# What squares of pair operators can't prove: 6 electrons in 5 orbitals of cyclopropanone

Cyclopropanone (C₃H₄O, SMILES O=C1CC1, with its heavy atoms numbered from the left). Bond lengths in Å: C2–C4 1.46; C4–H7 1.08. We keep 6 electrons in 5 localized RHF/6-31G* orbitals, and freeze the other 24. Filled in the mean field: 1 = σ(C4–H7), 2 = σ(C2–C4), 3 = p(O). Empty: 4 = σ*(C2–C4), 5 = σ*(C4–H7).

H = Σ h_pq E_pq + ½ Σ (pq|rs) (E_pq E_rs − δ_qr E_ps), where E_pq = a†_p↑ a_q↑ + a†_p↓ a_q↓. It is defined by these rounded integrals, in units of 10 millihartree, with h_pq = h_qp and (pq|rs) = (qp|rs) = (rs|pq). Any others are zero.
h11 = −257, h22 = −285, h33 = −222, h44 = −191, h55 = −166, h12 = −13, h13 = −2, h14 = 8, h15 = −21, h23 = 5, h24 = 2, h25 = −4, h34 = 5, h35 = −1, h45 = 6
(11|11) = 69, (11|22) = 41, (11|33) = 19, (11|44) = 41, (11|55) = 64, (22|22) = 70, (22|33) = 30, (22|44) = 63, (22|55) = 41, (33|33) = 74, (33|44) = 33, (33|55) = 19, (44|44) = 62, (44|55) = 41, (55|55) = 65
(12|12) = 2, (14|14) = 2, (15|15) = 16, (23|23) = 1, (24|24) = 15, (25|25) = 2, (34|34) = 3, (45|45) = 2
(11|12) = 2, (11|23) = 2, (11|24) = −9, (11|25) = 2, (11|34) = −3, (11|35) = 1, (11|45) = −1, (22|12) = 2, (22|13) = 1, (22|14) = −3, (22|15) = 9, (22|23) = 1, (22|24) = 2, (22|34) = −4, (22|45) = −1, (33|14) = −1, (33|15) = 2, (33|23) = −2, (33|24) = 6, (33|34) = 8, (33|35) = −1, (33|45) = −1, (44|12) = 1, (44|14) = −2, (44|15) = 10, (44|23) = 1, (44|24) = 2, (44|34) = −4, (55|12) = 1, (55|15) = −1, (55|23) = 2, (55|24) = −10, (55|25) = 2, (55|34) = −3, (55|35) = 1
(12|14) = −2, (12|15) = 1, (12|24) = −1, (12|25) = 1, (12|45) = −1, (14|24) = −1, (14|25) = −1, (14|45) = 2, (15|23) = 1, (15|24) = −4, (15|34) = −1, (15|45) = 1, (23|24) = −2, (24|25) = −1, (24|34) = 1, (25|45) = −2

Proved bounds are rounded outwards, and gaps and percentages come from the printed numbers. Means, estimates and other approximate numbers below are rounded one at a time, so a list of them can miss its exact total in the last digit, and one that shows as zero may just be small.

A lower bound L on the lowest energy E of 6 electrons is proved by writing H − L as a sum of squares |A|² = A†A, plus terms that vanish for 6 electrons. Suppose that each A is a linear combination of annihilators and products of two annihilators, or is the adjoint of one. These are the D and Q conditions on the two-electron density matrix. How high can L be? It can't exceed the mean of H under any linear rule for taking means that gives 1 the mean 1, those vanishing terms the mean 0, and each such square a nonnegative mean, even if no state has those means. The aim is to build such a rule by hand, with as low an energy as possible, and then to find a square of another type that rules it out.

## How pairs couple

The mean-field determinant Φ = |22200⟩ has the energy −2·257 − 2·285 − 2·222 + 69 + 70 + 74 + 4·41 + 4·19 + 4·30 − 2·2 − 2·1 = −961. Let P_pp = a_p↓ a_p↑ and P_pq = a_q↓ a_p↑ + a_p↓ a_q↑ remove singlet pairs, and let R_pq = (√2 a_q↑ a_p↑, a_q↓ a_p↑ + a_q↑ a_p↓, √2 a_q↓ a_p↓) remove a triplet pair. Write P12 for P_pq with p = 1 and q = 2, and so on. Each of these operators with p ≠ q is √2 times a normalized one.

H moves a normalized pair from the filled orbitals i, j to the empty orbitals a, b with the amplitude (ia|jb) + (ib|ja) for a singlet and (ia|jb) − (ib|ja) for a triplet, except that each doubly occupied orbital brings a factor 1/√2. Where that factor occurs once, we use 0.7, which keeps the numbers rational and just shrinks that excitation by 1%.

| singlet from | to 44 | to 45 | to 55 |
| --- | --- | --- | --- |
| 11 | 2 | 0 | 16 |
| 12 | −1.4 | −5 | 0 |
| 13 | 0 | −1 | 0 |
| 22 | 15 | −1.4 | 2 |
| 23 | 1.4 | 0 | 0 |
| 33 | 3 | 0 | 0 |

| triplet from | to 45 |
| --- | --- |
| 12 | 3 |
| 13 | 1 |
| 23 | 0 |

## A density matrix that no state has

In a real state, each excitation with the amplitude t has to be paid for with a probability t² of being excited. But pair operators can't tell whether several excitations share the same probability. Choose some filled orbitals and as many empty ones, and let Ω be Φ with all the electrons of the first moved into the second. Match the pairs in the first set one-to-one with those in the second, singlets with singlets and triplets with triplets, and let χ be the sum of those pair excitations of Φ, each with the sign that lowers the energy. Then take means with
ρ = (|Φ⟩⟨Φ| + t |χ⟩⟨Φ| + t |Φ⟩⟨χ| + t² |Ω⟩⟨Ω|)/(1 + t²).
With two or more orbitals in each set, this isn't a positive operator. But if A removes two electrons, with the vectors of coefficients x on the chosen filled pairs and y on the chosen empty ones, then |AΦ| ≥ |x|, |AΩ| ≥ |y| and |⟨Aχ|AΦ⟩| ≤ |x||y|. So the mean of |A|² is at least (|x| − t|y|)²/(1 + t²) ≥ 0. The same holds if A adds two, with x and y exchanged, and operators that add or remove one electron don't see χ at all. With v = −⟨χ|H|Φ⟩, which is the sum of the sizes of the matched amplitudes with each triplet counted three times, and Δ for the energy of Ω above Φ, the mean of H lies (2tv − t²Δ)/(1 + t²) below that in Φ. The best t makes this √(Δ²/4 + v²) − Δ/2. Of the choices that empty just one orbital, the table has only the main ones.

| emptied | filled | v for the best matching | Δ | lowering |
| --- | --- | --- | --- | --- |
| 1 | 5 | 16 | 178 | 1.43 |
| 2 | 4 | 15 | 188 | 1.19 |
| 12 | 45 | 16 + 5 + 15 + 3·3 = 45 | 366 | 5.45 |
| 13 | 45 | 16 + 1 + 3 + 3·1 = 23 | 416 | 1.27 |
| 23 | 45 | 15 | 473 | 0.48 |

The best choice has Ω = |00222⟩ and
χ = (−P55†P11 + 0.5 P45†P12 − P44†P22 − 0.5 R45†·R12) Φ.
The best t is the unrounded lowering divided by v, so take t = 0.12. The mean of H is then −961 − 5.5296/1.0144 ≤ −966.45, and no proof from these squares can give a higher L.

For comparison, diagonalizing gives E ≈ −964.02, and solving the semidefinite program shows that the best such proof gives L ≈ −967.53 (both computed, not proved). So the true correlation energy is about 3.02, these squares allow 6.53, and ρ accounts for 69% of the difference.

## Looking for a square that it makes negative

The flaw in ρ is that one rare event, Ω, supports many excitations at once. An operator that undoes one electron's excitation can see that, because it meets every pair excitation that this electron is part of. So try squares of A + Σ c B, where A is E_ia, or the spin vector S_ia = ½ a_i† σ a_a with σ the Pauli matrices, and each B is an excitation E_bj or S_bj. Here i and j are among the orbitals that Ω empties, and a and b among those that it fills. Leaving out the factor 1/(1 + t²), the mean of |E_ia|² is 2t², from Ω, that of |E_bj|² is 2, from Φ, and that of E_ia†E_bj is t m, where m = ⟨χ|E_ai E_bj|Φ⟩. Different B have no cross terms. The best coefficients are therefore c = −t m/2, and leave (2 − Σ m²/2) t². For spin vectors, with m = ⟨χ|S_ai·S_bj|Φ⟩, each 2 becomes 1.5.

| A | m | lowest mean, divided by t² |
| --- | --- | --- |
| E15 | −2 with E51, 4 with E42 | −8.00 |
| E24 | 4 with E51, −2 with E42 | −8.00 |

The lowest mean is exactly zero for the other choices of A, which are E14, E25, S14, S15, S24 and S25.

So ρ fails the G condition. Take the square |E15 + 0.12 E51 − 0.24 E42|². Its values in Φ, between Φ and χ, and in Ω are 0.144, −1.2 and 2, so its mean is
(0.144 − 2.4 t + 2 t²)/(1 + t²) ≈ −0.11.
A square can't have a negative mean in any state, so no state, pure or mixed, has the one- and two-electron density matrices of ρ.

## What such squares add to the proof

A square can raise L only if it is negative under every rule that reaches L, and it stays useful in a tight proof only if it is nearly zero in the true ground state. These can pull apart, so beside each of the most negative ones, up to five in all, try the same operators with the coefficients that make it smallest in the ground state. The last column is the rise in the best L when that one square is allowed too (computed, not proved).

| operator to square | mean with ρ | mean in the ground state | rise in L |
| --- | --- | --- | --- |
| E15 + 0.12 E51 − 0.24 E42 | −0.114 | 0.092 | 0.18 |
| E15 + 0.09 E51 − 0.03 E42 | −0.025 | 0.000 | 1.26 |
| E24 − 0.24 E51 + 0.12 E42 | −0.114 | 0.094 | 0.17 |
| E24 − 0.03 E51 + 0.08 E42 | −0.023 | 0.000 | 1.11 |

## Result

It is proved that squares of pair operators alone can't give a bound above −966.45 for this Hamiltonian, which is about 24 millihartree below the computed E. With all the squares in the last table they would give about −965.40, and with every square of a one-electron operator (the full G condition) about −964.11.

# The same method for 6 electrons in 5 orbitals of cyclopropanone with its C2–C4 bond stretched to 2.10 Å

Cyclopropanone (C₃H₄O, SMILES O=C1CC1, with its heavy atoms numbered from the left), with its C2–C4 bond stretched from 1.46 to 2.10 Å. Bond lengths in Å: O–C2 1.17; C4–H7 1.07. We keep 6 electrons in 5 localized RHF/6-31G* orbitals, and freeze the other 24. Filled in the mean field: 1 = σ(C4–H7), 2 = p(C2) + p(C4), 3 = p(O). Empty: 4 = σ*(O–C2–C4), 5 = σ*(C4–H7).

H = Σ h_pq E_pq + ½ Σ (pq|rs) (E_pq E_rs − δ_qr E_ps), where E_pq = a†_p↑ a_q↑ + a†_p↓ a_q↓. It is defined by these rounded integrals, in units of 10 millihartree, with h_pq = h_qp and (pq|rs) = (qp|rs) = (rs|pq). Any others are zero.
h11 = −252, h22 = −203, h33 = −214, h44 = −170, h55 = −159, h12 = −1, h13 = −1, h14 = −3, h15 = −17, h23 = −6, h24 = 8, h25 = −1
(11|11) = 70, (11|22) = 40, (11|33) = 19, (11|44) = 29, (11|55) = 64, (22|22) = 45, (22|33) = 24, (22|44) = 36, (22|55) = 40, (33|33) = 70, (33|44) = 42, (33|55) = 19, (44|44) = 49, (44|55) = 29, (55|55) = 65
(12|12) = 3, (14|14) = 1, (15|15) = 15, (23|23) = 1, (24|24) = 10, (25|25) = 2, (34|34) = 8, (45|45) = 1
(11|14) = 1, (11|23) = −2, (11|24) = −9, (11|25) = 1, (11|34) = 4, (22|12) = 1, (22|15) = 8, (22|23) = −1, (22|24) = −6, (22|34) = 5, (33|12) = −1, (33|14) = 1, (33|15) = 1, (33|24) = 8, (33|34) = −13, (44|12) = −1, (44|14) = 1, (44|15) = 5, (44|23) = 2, (44|24) = 7, (44|34) = 3, (55|14) = 1, (55|15) = −1, (55|23) = −2, (55|24) = −10, (55|25) = 1, (55|34) = 4
(12|14) = −2, (12|15) = 1, (12|24) = −1, (12|25) = 2, (12|45) = −1, (14|24) = 1, (14|25) = −1, (14|45) = 1, (15|23) = −1, (15|24) = −3, (15|34) = 1, (23|24) = 3, (23|34) = 2, (25|45) = −1

A lower bound L on the lowest energy E of 6 electrons is proved by writing H − L as a sum of squares |A|² = A†A, plus terms that vanish for 6 electrons. Suppose that each A is a linear combination of annihilators and products of two annihilators, or is the adjoint of one.

## How pairs couple

The mean-field determinant Φ = |22200⟩ has the energy −2·252 − 2·203 − 2·214 + 70 + 45 + 70 + 4·40 + 4·19 + 4·24 − 2·3 − 2·1 = −829.

| singlet from | to 44 | to 45 | to 55 |
| --- | --- | --- | --- |
| 11 | 1 | 0 | 15 |
| 12 | 1.4 | −4 | 0 |
| 13 | 0 | 1 | 0 |
| 22 | 10 | 0 | 2 |
| 23 | 0 | 0 | 0 |
| 33 | 8 | 0 | 0 |

| triplet from | to 45 |
| --- | --- |
| 12 | 2 |
| 13 | −1 |
| 23 | 0 |

## A density matrix that no state has

Of the choices that empty just one orbital, the table has only the main ones.

| emptied | filled | v for the best matching | Δ | lowering |
| --- | --- | --- | --- | --- |
| 1 | 5 | 15 | 183 | 1.22 |
| 2 | 4 | 10 | 88 | 1.12 |
| 3 | 4 | 8 | 135 | 0.47 |
| 12 | 45 | 15 + 4 + 10 + 3·2 = 35 | 269 | 4.48 |
| 13 | 45 | 15 + 1 + 8 + 3·1 = 27 | 318 | 2.28 |
| 23 | 45 | 10 | 305 | 0.33 |

The best choice has Ω = |00222⟩ and
χ = (−P55†P11 + 0.5 P45†P12 − P44†P22 − 0.5 R45†·R12) Φ.
The best t is the unrounded lowering divided by v, so take t = 0.13. The mean of H is then −829 − 4.5539/1.0169 ≤ −833.47, and no proof from these squares can give a higher L.

For comparison, diagonalizing gives E ≈ −832.29, and solving the semidefinite program shows that the best such proof gives L ≈ −835.22 (both computed, not proved). So the true correlation energy is about 3.29, these squares allow 6.22, and ρ accounts for 40% of the difference.

## Looking for a square that it makes negative

| A | m | lowest mean, divided by t² |
| --- | --- | --- |
| E15 | −2 with E51, 4 with E42 | −8.00 |
| E24 | 4 with E51, −2 with E42 | −8.00 |

The lowest mean is exactly zero for the other choices of A, which are E14, E25, S14, S15, S24 and S25.

So ρ fails the G condition. Take the square |E15 + 0.13 E51 − 0.26 E42|². Its values in Φ, between Φ and χ, and in Ω are 0.169, −1.3 and 2, so its mean is
(0.169 − 2.6 t + 2 t²)/(1 + t²) ≈ −0.13.
A square can't have a negative mean in any state, so no state, pure or mixed, has the one- and two-electron density matrices of ρ.

## What such squares add to the proof

The last column is the rise in the best L when that one square is allowed too (computed, not proved).

| operator to square | mean with ρ | mean in the ground state | rise in L |
| --- | --- | --- | --- |
| E15 + 0.13 E51 − 0.26 E42 | −0.133 | 0.110 | 0.17 |
| E15 + 0.08 E51 − 0.03 E42 | −0.024 | 0.001 | 0.86 |
| E24 − 0.26 E51 + 0.13 E42 | −0.133 | 0.115 | 0.09 |
| E24 − 0.03 E51 + 0.13 E42 | −0.029 | 0.009 | 0.13 |

## Result

It is proved that squares of pair operators alone can't give a bound above −833.47 for this Hamiltonian, which is about 12 millihartree below the computed E. With all the squares in the last table they would give about −834.27, and with every square of a one-electron operator (the full G condition) about −832.40.

# The same method for two C–H σ bonds and one C–Se σ bond of methaneselenol with its C–Se bond stretched to 4.00 Å

Methaneselenol (CH₄Se, SMILES C[SeH]), with its C–Se bond stretched from 1.96 to 4.00 Å. Bond lengths in Å: C–H3, C–H5 1.09. We keep 6 electrons in 6 delocalized RHF/def2-SVP orbitals, named by their main parts, and freeze the other 38. Filled in the mean field: 1 = σ(C–H3) + σ(C–H5), 2 = σ(C–H3) − σ(C–H5), 3 = σ(C–Se). Empty: 4 = σ*(C–Se), 5 = σ*(C–H3) + σ*(C–H5), 6 = σ*(C–H3) − σ*(C–H5). Only the repulsion integrals that round to at least 20 millihartree in size are kept, and the mean field of the others is included in h.

H = Σ h_pq E_pq + ½ Σ (pq|rs) (E_pq E_rs − δ_qr E_ps), where E_pq = a†_p↑ a_q↑ + a†_p↓ a_q↓. It is defined by these rounded integrals, in units of 10 millihartree, with h_pq = h_qp and (pq|rs) = (qp|rs) = (rs|pq). Any others are zero.
h11 = −289, h22 = −260, h33 = −155, h44 = −194, h55 = −186, h66 = −184, h13 = 2, h14 = −4, h15 = −30, h26 = −20, h34 = −60
(11|11) = 61, (11|22) = 54, (11|33) = 25, (11|44) = 38, (11|55) = 55, (11|66) = 52, (22|22) = 54, (22|33) = 24, (22|44) = 36, (22|55) = 51, (22|66) = 52, (33|33) = 30, (33|44) = 31, (33|55) = 23, (33|66) = 25, (44|44) = 39, (44|55) = 35, (44|66) = 37, (55|55) = 54, (55|66) = 50, (66|66) = 54
(12|12) = 15, (13|13) = 2, (14|14) = 4, (15|15) = 11, (16|16) = 5, (24|24) = 2, (25|25) = 7, (26|26) = 11, (34|34) = 15, (45|45) = 2, (46|46) = 2, (56|56) = 11
(11|13) = −2, (11|15) = 9, (11|26) = 3, (11|34) = 16, (22|15) = 4, (22|26) = 4, (22|34) = 15, (33|14) = 2, (33|15) = 3, (33|26) = 4, (44|13) = 2, (44|14) = 3, (44|15) = 8, (44|26) = 8, (44|34) = 9, (55|13) = −2, (55|15) = 7, (55|34) = 15, (66|15) = 4, (66|26) = 5, (66|34) = 16
(12|16) = −3, (12|25) = −6, (12|36) = 2, (12|46) = 3, (12|56) = 11, (13|14) = 3, (13|26) = 2, (14|26) = 2, (14|45) = 2, (15|26) = 8, (15|34) = 4, (16|25) = 5, (16|56) = −4, (25|56) = −6, (26|34) = 4, (36|56) = 2, (46|56) = 2

A lower bound L on the lowest energy E of 6 electrons is proved by writing H − L as a sum of squares |A|² = A†A, plus terms that vanish for 6 electrons. Suppose that each A is a linear combination of annihilators and products of two annihilators, or is the adjoint of one.

## How pairs couple

The mean-field determinant Φ = |222000⟩ has the energy −2·289 − 2·260 − 2·155 + 61 + 54 + 30 + 4·54 + 4·25 + 4·24 − 2·15 − 2·2 = −885.

| singlet from | to 44 | to 45 | to 46 | to 55 | to 56 | to 66 |
| --- | --- | --- | --- | --- | --- | --- |
| 11 | 4 | 0 | 0 | 11 | 0 | 5 |
| 12 | 0 | 0 | 2 | 0 | 13 | 0 |
| 13 | 0 | 4 | 0 | 0 | 0 | 0 |
| 22 | 2 | 0 | 0 | 7 | 0 | 11 |
| 23 | 0 | 0 | 4 | 0 | 0 | 0 |
| 33 | 15 | 0 | 0 | 0 | 0 | 0 |

| triplet from | to 45 | to 46 | to 56 |
| --- | --- | --- | --- |
| 12 | 0 | 2 | 3 |
| 13 | −4 | 0 | 0 |
| 23 | 0 | −4 | 0 |

## A density matrix that no state has

Of the choices that empty just one orbital, the table has only the main ones.

| emptied | filled | v for the best matching | Δ | lowering |
| --- | --- | --- | --- | --- |
| 3 | 4 | 15 | 23 | 7.40 |
| 12 | 45 | 11 + 2 = 13 | 260 | 0.65 |
| 12 | 46 | 4 + 2 + 11 + 3·2 = 23 | 280 | 1.88 |
| 12 | 56 | 11 + 13 + 11 + 3·3 = 44 | 343 | 5.55 |
| 13 | 45 | 11 + 4 + 15 + 3·4 = 42 | 218 | 7.81 |
| 13 | 46 | 5 + 15 = 20 | 226 | 1.76 |
| 13 | 56 | 11 | 341 | 0.35 |
| 23 | 45 | 7 + 15 = 22 | 179 | 2.66 |
| 23 | 46 | 11 + 4 + 15 + 3·4 = 42 | 191 | 8.83 |
| 23 | 56 | 11 | 310 | 0.39 |
| 123 | 456 | 11 + 13 + 4 + 11 + 4 + 15 + 3·3 + 3·4 + 3·4 = 91 | 362 | 21.59 |

The best choice has Ω = |000222⟩ and
χ = (−P55†P11 − 0.5 P56†P12 − 0.5 P45†P13 − P66†P22 − 0.5 P46†P23 − P44†P33 − 0.5 R56†·R12 + 0.5 R45†·R13 + 0.5 R46†·R23) Φ.
The best t is the unrounded lowering divided by v, so take t = 0.24. The mean of H is then −885 − 22.8288/1.0576 ≤ −906.58, and no proof from these squares can give a higher L.

For comparison, diagonalizing gives E ≈ −897.37, and solving the semidefinite program shows that the best such proof gives L ≈ −914.97 (both computed, not proved). So the true correlation energy is about 12.37, these squares allow 29.97, and ρ accounts for 52% of the difference.

## Looking for a square that it makes negative

| A | m | lowest mean, divided by t² |
| --- | --- | --- |
| E15 | −2 with E51, −4 with E62, −4 with E43 | −16.00 |
| E26 | −4 with E51, −2 with E62, −4 with E43 | −16.00 |
| E34 | −4 with E51, −4 with E62, −2 with E43 | −16.00 |

The lowest mean is exactly zero for the other choices of A, which are E14, E16, E24, E25, E35, E36, S14, S15, S16, S24, S25, S26, S34, S35 and S36.

So ρ fails the G condition. Take the square |E15 + 0.24 E51 + 0.48 E62 + 0.48 E43|². Its values in Φ, between Φ and χ, and in Ω are 1.0368, −4.32 and 2, so its mean is
(1.0368 − 8.64 t + 2 t²)/(1 + t²) ≈ −0.87.
A square can't have a negative mean in any state, so no state, pure or mixed, has the one- and two-electron density matrices of ρ.

## What such squares add to the proof

The last column is the rise in the best L when that one square is allowed too (computed, not proved).

| operator to square | mean with ρ | mean in the ground state | rise in L |
| --- | --- | --- | --- |
| E15 + 0.24 E51 + 0.48 E62 + 0.48 E43 | −0.871 | 0.770 | 2.14 |
| E15 + 0.05 E51 + 0.05 E62 + 0.02 E43 | −0.053 | 0.002 | 0.00 |
| E26 + 0.48 E51 + 0.24 E62 + 0.48 E43 | −0.871 | 0.762 | 2.09 |
| E26 + 0.05 E51 + 0.06 E62 + 0.03 E43 | −0.078 | 0.007 | 0.02 |
| E34 + 0.48 E51 + 0.48 E62 + 0.24 E43 | −0.871 | 1.105 | 0.11 |
| E34 + 0.01 E51 + 0.02 E62 + 0.53 E43 | 0.106 | 0.120 | 0.00 |

## Result

It is proved that squares of pair operators alone can't give a bound above −906.58 for this Hamiltonian, which is about 92 millihartree below the computed E. With all the squares in the last table they would give about −912.15, and with every square of a one-electron operator (the full G condition) about −897.93.